Electrons at fillings 1/7, 1/3 and 4/9 of the n = 1 Landau level, near a stronger dielectric

Spin-polarized electrons on the infinite plane are confined to the n = 1 Landau level, with ν particles per flux quantum. Lengths are in magnetic lengths ℓ, and energies in e²/ℓ. A half-space with 3 times the host's permittivity begins at distance 1, which gives each unit charge an image −0.5. The pair potential is v(r) = 1/r − 0.5/√(r² + 4), with transform v̂(k) = 2π(1 − 0.5 exp(−2k))/k. The level's form factor is F = 1 − (1/2)x, with x = k². We bound ε, the least interaction energy per particle less the uniform mean field, in this projected model.

Bounds are rounded outwards: lower ones and their terms down, and upper ones (the trial states' energies) up. Gaps and percentages come from the printed numbers.

The guiding centres Rⱼ have a structure factor s = ⟨|Σⱼ exp(ik·Rⱼ)|²⟩/N ≥ 0, averaged over angles and without the mean density's peak. Write x = k² and [f] = ∫s f exp(−x/2) dx. A particle has on average aₘ = 2ν − 2(−1)ᵐ + [Lₘ] ≥ 0 partners of relative angular momentum m, with Laguerre's Lₘ(x). The statistics make aₘ = 0 for even m. With U = (1 − (1/2)x)² v̂/(4π), ε = ε₀ + [U]/2, where ε₀ = −½∫U exp(−x/2) dx = −0.38394, rounded down. Since s ≥ 0, any W ≤ U has [W] ≤ [U]. A certificate is a W whose moment the constraints bound from below. Interval arithmetic proves each inequality for all x > 0.

Those are the pair constraints. For three-fermion operators O, ⟨O†O + OO†⟩ ≥ 0 gives matrix conditions on the same unknowns. T2 is for a pair with odd m and a hole with angular momentum j about it, up to some m + j. Its diagonal is aₘ/4 + [ψ] ≥ 1, where ψ = 2(i!/(i + l)!) xˡ Lᵢ⁽ˡ⁾(x)² exp(−x/2), i = min(m, j) and l = |m − j|. T1 is for three particles, up to some total angular momentum, and starts with 3a₁ + a₃ ≥ 16 − 16/(3ν).

ν = 1/7. Use T2 for m = 3 and j = 4, with ψ = (1/2)x(4 − 6x + 2x² − (1/6)x³)² exp(−x/2).
W = 0.175L₀ + 0.057L₁ + 0.124L₂ + 0.025L₃ + 0.008ψ = 0.381 − 0.38x + 0.199x²/2 − 0.025x³/6 + 0.008ψ ≤ U

x | 0.5 | 1 | 1.5 | 2 | 4 | 7 | 10.5 | 15
U | 0.3494 | 0.1165 | 0.0244 | 0 | 0.2477 | 1.178 | 2.785 | 5.453
W | 0.2188 | 0.0964 | 0.0240 | −0.0091 | 0.1902 | 1.174 | 2.755 | 4.314

So [W] = 0.442 − 0.762ν + 0.057a₁ + 0.023a₃ + 0.008(a₃/4 + [ψ] − 1), and ε ≥ −0.38394 + 0.16657 = −0.21737.

ν = 1/3. Use T2 for m = 1 and j = 2, with ψ = x(2 − x)² exp(−x/2). The optimum with pair constraints alone violates it, with a₁/4 + [ψ] = 0.769.
W = 0.0961L₀ + 0.0074L₁ + 0.0865L₂ + 0.0069L₃ + 0.0296ψ = 0.1969 − 0.2011x + 0.1072x²/2 − 0.0069x³/6 + 0.0296ψ ≤ U

x | 0.5 | 1 | 2 | 4 | 6.5 | 11.8 | 15
U | 0.3494 | 0.1165 | 0 | 0.2477 | 0.9898 | 3.493 | 5.453
W | 0.1355 | 0.0662 | −0.0001 | 0.2406 | 0.9896 | 3.490 | 5.401

So [W] = 0.3662 − 0.3938ν + 0.0069a₃ + 0.0296(a₁/4 + [ψ] − 1), and ε ≥ −0.38394 + 0.11746 = −0.26648.

ν = 4/9. Use T2 for m = 1 and j = 2, with ψ = x(2 − x)² exp(−x/2). The optimum with pair constraints alone violates it, with a₁/4 + [ψ] = 0.690.
W = 0.1074L₀ + 0.017975L₁ + 0.0888L₂ + 0.0071L₃ + 0.0347ψ = 0.221275 − 0.216875x + 0.1101x²/2 − 0.0071x³/6 + 0.0347ψ ≤ U

x | 0.5 | 1 | 1.7 | 4 | 6.7 | 12
U | 0.3494 | 0.1165 | 0.0083 | 0.2477 | 1.064 | 3.607
W | 0.1569 | 0.0793 | 0.0081 | 0.2340 | 1.064 | 3.604

So [W] ≥ 0.19266 + 0.004a₃ + 0.0347(a₁/4 + [ψ] − 1) + 0.0031(3a₁ + a₃ − 4), and ε ≥ −0.38394 + 0.09633 = −0.28761.

Upper bounds come from Hartree–Fock states. Uniform occupation gives νε₀, and each density wave adds its direct energy less its exchange.

State | ν = 1/7 | ν = 1/3 | ν = 4/9
uniform occupation | −0.0548 | −0.1279 | −0.1706
stripes | −0.1557 (period 5.8) | −0.2272 (period 5) | −0.2561 (period 5)
triangular Wigner crystal | −0.1827 | −0.2357 | −0.2530
triangular crystal of 2-particle bubbles | −0.1176 | −0.2324 | −0.2611
triangular crystal of 3-particle bubbles | – | −0.2052 | −0.2512

Optimized lower bounds follow, first from the pair constraints up to a given m, and last with one group of them left out.

Constraints | ν = 1/7 | ν = 1/3 | ν = 4/9 | Time
s ≥ 0 alone | −0.3840 | −0.3840 | −0.3840 | –
m ≤ 1 | −0.3840 | −0.3840 | −0.3840 | 0.05 s
m ≤ 3 | −0.2175 | −0.2703 | −0.2933 | 0.06 s
m ≤ 5 | −0.1974 | −0.2697 | −0.2932 | 0.09 s
m ≤ 7 | −0.1918 | −0.2693 | −0.2932 | 0.08 s
m ≤ 11 | −0.1898 | −0.2690 | −0.2927 | 0.1 s
m ≤ 15 | −0.1898 | −0.2688 | −0.2926 | 0.1 s
m ≤ 19 | −0.1898 | −0.2688 | −0.2926 | 0.1 s
pairs and T1 to 15 | −0.1898 | −0.2688 | −0.2855 | 0.3 s
pairs and T2 to 4 | −0.1898 | −0.2663 | −0.2874 | 0.2 s
pairs and T2 to 10 | −0.1897 | −0.2603 | −0.2814 | 0.5 s
pairs and T1 to 15 and T2 to 16 | −0.1896 | −0.2576 | −0.2789 | 1.5 s
m ≤ 19 without the statistics' zeros | −0.1898 | −0.2691 | −0.2930 | –
m ≤ 19 without aₘ ≥ 0 | −0.2476 | −0.2779 | −0.2956 | –

With gaps relative to the best trial state's gain over uniform occupation:
At ν = 1/7, −0.1896 ≤ ε ≤ −0.1827 (5.4%); T1 and T2 close 2.8% of the gap that pairs leave.
At ν = 1/3, −0.2576 ≤ ε ≤ −0.2357 (20%); T1 and T2 close 34% of the gap that pairs leave.
At ν = 4/9, −0.2789 ≤ ε ≤ −0.2611 (20%); T1 and T2 close 43% of the gap that pairs leave.

The first amplitudes at the relaxations' optima are uncertified, and 0 means under 0.0005.

m | 1 | 3 | 5 | 7
pseudopotential Vₘ | 0.272 | 0.197 | 0.132 | 0.105
ν = 1/7: aₘ with pair constraints | 0 | 0 | 0 | 0
with T1 and T2 | 0 | 0 | 0 | 0
in the best trial state | 0 | 0.01 | 0.10 | 0.39
ν = 1/3: aₘ with pair constraints | 0.13 | 0 | 5.05 | 1.28
with T1 and T2 | 0.60 | 0 | 2.85 | 1.58
in the best trial state | 0.28 | 1.40 | 2.08 | 1.52
ν = 4/9: aₘ with pair constraints | 1.01 | 0 | 5.18 | 1.70
with T1 and T2 | 1.23 | 0.54 | 3.07 | 1.94
in the best trial state | 1.26 | 1.22 | 1.97 | 2.29